3-state Potts model on the stuffed kagome lattice, with J₁, J₁′ and J₂′

The infinite stuffed kagome lattice consists of the integer points (x, y), of type A where x and y are both even and B elsewhere, with metric R² = x² + xy + y². Each site has one of 3 colours s, and H = Σ J δ(sᵢ, sⱼ), counting each pair once, with couplings labelled by symmetry class.

class | R² | example | pairs per site
1 | 1 | (0,0) to (1,0), A–B | 3/2
1′ | 1 | (1,0) to (0,1), B–B | 3/2
2′ | 3 | (−1,0) to (0,1), B–B | 3/2

Bound the ground-state energy per site, E₀, for (J₁, J₁′, J₂′) = (−10, 5, 3), (3, −1, 1), (−6, 5, 1) and (−4, 4, 1).

With spatial averages P = ⟨δ(sᵢ, sⱼ)⟩, the energy per site is E = (3/2)J₁P₁ + (3/2)J₁′P₁′ + (3/2)J₂′P₂′. An inequality that holds in every state of a small cluster can be averaged over all the cluster's symmetry images. That makes it a linear constraint on these moments in any configuration, periodic or not. Below, a, b, c, … are the values on a cluster's sites, in order, and brackets give the classes of their pairs. Each step adds a constraint that the last optimum violates, and minimizes E again. The steps were picked from a wider search, with the final certificate known.

For (−10, 5, 3), E = −15P₁ + (15/2)P₁′ + (9/2)P₂′. Term by term, E ≥ −15 at the moments (P₁, P₁′, P₂′) = (1, 0, 0).
On the equilateral triangle a (0,0), b (1,0), c (0,1) [ab, ac in class 1; bc in 1′], weights −1, 1, 1 give ⟨Σ N²⟩ = 3 − 4P₁ + 2P₁′ ≥ 1, or L₁ = 1 − 2P₁ + P₁′ ≥ 0. Here N is the total weight of the sites of one colour, and 3 integers with a given sum have the least Σ N² when as equal as possible. It was −1 at the last optimum; now linear programming gives E ≥ −15/2 at (1, 1, 0).
On the triangle a (−1,0), b (0,0), c (0,1) [ab, bc in 1; ac in 2′], weights 1, −1, 1 give ⟨Σ N²⟩ = 3 − 4P₁ + 2P₂′ ≥ 1, or L₂ = 1 − 2P₁ + P₂′ ≥ 0. It was −1, but (1/2, 0, 0) still reaches −15/2.
On the rhombus a (0,0), b (1,0), c (−1,1), d (0,1) [ab, ac, ad in 1; bd, cd in 1′; bc in 2′], weights −1, 1, 1, 1 give ⟨Σ N²⟩ = 4 − 6P₁ + 4P₁′ + 2P₂′ ≥ 1+1, or L₃ = 1 − 3P₁ + 2P₁′ + P₂′ ≥ 0. It was −1/2; now E ≥ −6 at (2/3, 1/3, 1/3).
The certificate is E + 6 = (3/2)L₁ + (3/2)L₂ + 3L₃, in which no term is negative. From above, a search of periodic cells suggests colour 1 at (1,0); otherwise colour 2, with periods (2,0), (0,2) (4-site cell). Per cell 4 of 6, 2 of 6 and 2 of 6 pairs are alike, which matches the optimum, so E₀ = −6.
Relative to the ordering energy (a uniformly random configuration’s energy minus this one’s), −1 + 6 = 5, the gap went 180%, 30%, 30%, 0, and dropping one constraint reopens it to 15% (L₁), 30% (L₂) or 30% (L₃). In this structure (1,0) and its periodic copies can each change at no cost, and no two share a term, so the residual entropy is at least (1/4) ln 2 per site.

For (3, −1, 1), E = (9/2)P₁ − (3/2)P₁′ + (3/2)P₂′. With L₁ to L₃, E ≥ −3/2 at (0, 1, 0).
On (1,0), (−1,1), (0,1) [ac, bc in 1′; ab in 2′], weights 1, 1, −1 give ⟨Σ N²⟩ = 3 − 4P₁′ + 2P₂′ ≥ 1, or L₄ = 1 − 2P₁′ + P₂′ ≥ 0. It was −1; now E ≥ −3/4 at (0, 1/2, 0).
On the centred triangle a (1,−1), b (−1,0), c (0,0), d (0,1) [ac, bc, cd in 1; ab, ad, bd in 2′], unit weights give ⟨Σ N²⟩ = 4 + 6P₁ + 6P₂′ ≥ 4+1+1, or L₅ = −1 + 3P₁ + 3P₂′ ≥ 0. It was −1; now E ≥ −1/2 at (0, 2/3, 1/3).
The certificate is E + 1/2 = (3/4)L₄ + (1/4)L₅ + (15/4)P₁. Take colour 1 at (0,0), (0,2); colour 2 at (1,0), (0,1), (1,1); otherwise colour 3, with periods (2,0), (−2,4) (8-site cell). Per cell 0 of 12, 8 of 12 and 4 of 12 pairs are alike, which matches the optimum, so E₀ = −1/2.
Relative to the ordering energy, 3/2 + 1/2 = 2, the gap went 50%, 13%, 0, and dropping one constraint reopens it to 25% (L₄) or 13% (L₅). For general couplings the multipliers are −3J₁′/4 on L₄, (J₁′ + 2J₂′)/4 on L₅ and (6J₁ − 3J₁′ − 6J₂′)/4 on P₁. Varying J₂′ alone, the proof holds for 1/2 ≤ J₂′ ≤ 7/2. Below 1/2 the structure is beaten by colour 1 on type A and colour 2 on type B, with moments (0, 1, 1).

For (−6, 5, 1), E = −9P₁ + (15/2)P₁′ + (3/2)P₂′. With L₁ to L₅, E ≥ −15/4 at (1/2, 0, 1/2).
On a (0,−1), b (−1,0), c (0,0), d (1,0), e (−1,1), f (0,1), with [ab] for δ(a, b), add these lines, whose means follow the arrows:
  −2([ac] + [cd]) − 3([bc] + [cf]) − 4[ce] → −14P₁
  3([ab] + [be] + [df] + [ef]) → 12P₁′
  [ad] + [ae] + [de] → 3P₂′
Over 3⁶ states the least sum is −5, so L₆ = 5 − 14P₁ + 12P₁′ + 3P₂′ ≥ 0. It was −1/2; now E ≥ −7/2 at (1/2, 0, 2/3).
The certificate is E + 7/2 = L₁ + (1/2)L₆ + (1/2)P₁′. Take colour 1 at (3,0), (0,1), (1,2), (0,5); colour 2 at (0,0), (1,0), (2,0), (2,1), (1,3), (1,5); otherwise colour 3, with periods (2,2), (4,−4) (16-site cell). Per cell 12 of 24, 0 of 24 and 16 of 24 pairs are alike, which matches the optimum, so E₀ = −7/2.
Relative to the ordering energy, 7/2, the gap went 7.1%, 0, and dropping one constraint reopens it to 7.1% (L₁) or 7.1% (L₆). As P₁ = 1/2 − (1/2)L₁ + (1/2)P₁′, any configuration within ε of E₀ has 1/2 − (1/2)ε ≤ P₁ ≤ 1/2 + ε.

For (−4, 4, 1), E = −6P₁ + 6P₁′ + (3/2)P₂′. With L₁ to L₆, E ≥ −21/10 at (2/5, 0, 1/5).
On the centred hexagon a (0,−1), b (1,−1), c (−1,0), d (0,0), e (1,0), f (−1,1), g (0,1), add:
  −4([ad] + [bd] + [cd] + [de] + [df] + [dg]) → −24P₁
  3([ab] + [ac] + [be] + [cf] + [eg] + [fg]) → 18P₁′
  [ae] + [af] + [bc] + [bg] + [cg] + [ef] → 6P₂′
Over 3⁷ states the least sum is −8, so L₇ = 4 − 12P₁ + 9P₁′ + 3P₂′ ≥ 0. It was −1/5; now E ≥ −2 at (1/2, 0, 2/3).
The certificate is E + 2 = (1/2)L₇ + (3/2)P₁′. Take colour 1 at (0,1); colour 2 at (1,1); otherwise colour 3, with periods (2,0), (0,2) (4-site cell). Per cell 2 of 6, 0 of 6 and 0 of 6 pairs are alike, and the moments are (1/3, 0, 0), so E₀ = −2.
Relative to the ordering energy, 1/2 + 2 = 5/2, the gap went 4.0%, 0, and dropping one constraint reopens it to 4.0% (L₇). In this structure (0,0) and its periodic copies can each change at no cost, and no two share a term, so the residual entropy is at least (1/4) ln 3 per site.

The searches whose results were kept took 0.3 s.